Delsarte–Yudin and Cohn–Woo three-point bounds for 52 particles on the sphere S⁷ with the Riesz repulsion 1/r²

N = 52 classical particles lie on the unit sphere in ℝ⁸, and r is the chord between two. The energy E sums 1/r² over all 1326 pairs, and E₀ is its minimum.

Bounds are rounded outwards (lower ones down, upper ones up). The percentages that pairs and triples leave or close come from the printed bounds.

With t = x·y = 1 − r²/2, a pair has f(t) = 1/(2 − 2t). The zonal polynomials of S⁷ are P₁ = t, P₂ = (8t² − 1)/7, P₃ = (10t³ − 3t)/7, P₄ = (40t⁴ − 20t² + 1)/21, P₅ = (56t⁵ − 40t³ + 5t)/21, … By the addition theorem, each structure factor S_k = 1 + (1/26) Σ_pairs P_k(t) is a sum of squares. For h = Σ c_k P_k,
E = 1352 c₀ − 26 h(1) + Σ_pairs (f − h) + 26 Σ_(k≥1) c_k S_k,
so E₀ ≥ 1352 c₀ − 26 h(1) if h ≤ f and c₁, c₂, … ≥ 0.

Where should h touch f? The uniform moments are ⟨t^j⟩ = 0, 1/8, 0, 3/80, 0, … If S₁ to S_m vanished, a particle's 51 partners would have Σ t^j = 52⟨t^j⟩ − 1 = −1, 11/2, −1, 19/20, −1, … up to j = m. Rule m, the Gauss or Radau quadrature for these sums, puts w partners at each root t of a polynomial. As f's derivatives are nonnegative, its Hermite interpolant there is an h ≤ f. Each has c_k ≥ 0, and proves E₀ ≥ 26 Σ w f. The last column is the rule's own 1 + Σ w P_(m+1)(t), which no real configuration can make negative. All entries are calculated from the unrounded t and w.
m | polynomial | t (w) | f(t) | lower bound | S_(m+1)
1 | 51t + 1 | −0.020 (51) | 0.4904 | 650.2 | −6.3
2 | (t + 1)(100t − 9) | −1 (5.13), 0.090 (45.87) | 0.2500, 0.5495 | 688.6 | −5.9
3 | 86t² + 14t − 9 | −0.415 (20.78), 0.252 (30.22) | 0.3534, 0.6686 | 716.28 | −0.40
4 | (t + 1)(90t² + 10t − 9) | −1 (0.37), −0.377 (21.92), 0.266 (28.71) | 0.2500, 0.3632, 0.6807 | 717.57 | 1.3
At m = 5, 20t³ + 70t² + 8t − 7 has a root outside (−1, 1). Rule 4 has S₆ = 2.4, S₇ = 0.13, S₈ = 0.83, S₉ = 0.87, S₁₀ = 1.5, and nothing negative up to k = 18, so by duality those degrees add nothing.

For an explicit h of degree 4, round the nodes to −1, −0.4, −0.4, 0.3, 0.3 (doubled where h is tangent). Calculated unrounded and shown to 5 decimals, f's divided differences are
order 0: 0.25, 0.35714, 0.35714, 0.71429, 0.71429
order 1: 0.17857, 0.2551, 0.5102, 1.02041
order 2: 0.12755, 0.36443, 0.72886
order 3: 0.18222, 0.52062
order 4: 0.26031
h = 0.25 + 0.17857(t + 1) + 0.12755(t + 1)(t + 0.4) + 0.18222(t + 1)(t + 0.4)² + 0.26031(t + 1)(t + 0.4)²(t − 0.3)
= 0.49625 + 0.49875t + 0.56487t² + 0.57268t³ + 0.26031t⁴
= 0.57662 + 0.67055 P₁ + 0.60815 P₂ + 0.40087 P₃ + 0.13666 P₄.
Here f − h = (t + 1)(t + 0.4)²(t − 0.3)² f⁽⁵⁾(ξ)/120 ≥ 0, h(1) = 2.3929 and E₀ ≥ 717.3.

Could real particles follow rule 4? Call its shells A, B, C. The polynomials ℓ_a = Σ ℓ_ak P_k that are 1 on shell a and 0 on the others are 0.0317 + 0.1408 P₁ + 1.1092 P₂, 0.351 − 1.8349 P₁ − 2.1859 P₂, 0.6173 + 1.694 P₁ + 1.0767 P₂. Sums of their products would be uniform averages, so a pair in shell c, at t, would carry 52 Σ ℓ_ak ℓ_bk P_k(t)/n_k − ℓ_a(1)δ_bc − ℓ_b(1)δ_ac triangles with the other sides a and b, where n_k = 1, 8, 35 counts harmonics. The table uses the unrounded t and ℓ, and takes each triangle on one of its sides.
ab on c | Gram determinant | count
AA on A | −4 | −0.812
AB on A | −1.895 | 2.326
AC on A | −0.539 | −2.147
BB on A | −0.567 | −8.377
BC on A | −0.012 | 27.975
CC on A | −0.282 | 2.883
BB on B | 0.468 | 5.642
BC on B | 0.721 | 15.422
CC on B | 0.664 | 12.822
CC on C | 0.826 | 17.883
The count is negative for AA on A, AC on A and BB on A. The count is positive, although a negative determinant forbids the triangle, for AB on A, BC on A and CC on A.

For three distinct particles x, y, z let u = x·y, v = x·z, p = y·z − uv and q = (1 − u²)(1 − v²). The zonal polynomials of the azimuths about x become Q₀ = 1, Q₁ = p, Q₂ = (7p² − q)/6, Q₃ = (3p³ − pq)/2, Q₄ = (33p⁴ − 18p²q + q²)/16, Q₅ = (143p⁵ − 110p³q + 15pq²)/48, … Averaged over triples, M_k[i, j] = 50⟨u^i v^j Q_k⟩ + ⟨u^(i+j) (1 − u²)^k⟩ is positive semidefinite, by the same addition theorem, and the Gram determinant requires q ≥ p². A semidefinite program adds this up to total degree D, and interval arithmetic verifies its bound.
D | moments | nearest shells t (w) with w > 0.06, uncertified | lower bound | seconds
8 | 40 | −1 (0.3), −0.82 (0.3), −0.37 (21.8), 0.27 (28.6) | 717.74 | 0.5
10 | 66 | −1 (0.1), −0.82 (0.7), −0.38 (19.4), −0.19 (2.8), 0.27 (28) | 717.92 | 0.9
12 | 101 | …, −0.87 (0.1), −0.53 (5.9), −0.31 (16.8), 0.1 (1.5), 0.28 (26.6) | 718.05 | 3.3
14 | 146 | …, −0.58 (3.3), −0.35 (17.4), −0.11 (2.2), 0.18 (4.7), 0.29 (23.2) | 718.12 | 11
16 | 203 | …, −0.4 (7.9), −0.28 (11.1), 0.07 (1.3), 0.26 (21.2), 0.32 (5.8) | 718.14 | 28

The best of 1000 numerical descents has, numerically, 15 kinds of site, with t from −0.746 to 0.452. Its verified energy gives 718.14 ≤ E₀ ≤ 719.18. Random positions average 795.60, so the correlation energy (the amount that the upper bound saves) is 76.42. Pairs alone leave 2.1% of the correlation energy. Triples close 10.6% of that at D = 8, 21.7% at D = 10, 29.8% at D = 12, 34.2% at D = 14 and 35.4% at D = 16, leaving 1.4%.

At D = 10 the gain over pairs (uncertified) falls to 81% without M₀, 18% without M₁, 43% without M₂ and 34% without M₃. It stays above 95% without any one of q ≥ p², M₄ and M₅. At D = 16, S₁ to S₆ are 0, 0.00031, 0, 0.031, 1.5, 2.0 in the relaxed optimum (where 0 means under 10⁻⁴) and 4.9×10⁻⁷, 0.00081, 0.013, 0.068, 1.7, 1.6 in the trial. On the trial, the certificate's slack comes from M₃ (34%), penalized triangles (26%), M₂ (16%), M₄ (10%), M₀ (7%), M₁ (7%) and smaller terms (under 1%). No pair's slack can exceed the gap, so interval bounds on it show that a ground state has every r ≥ 0.33.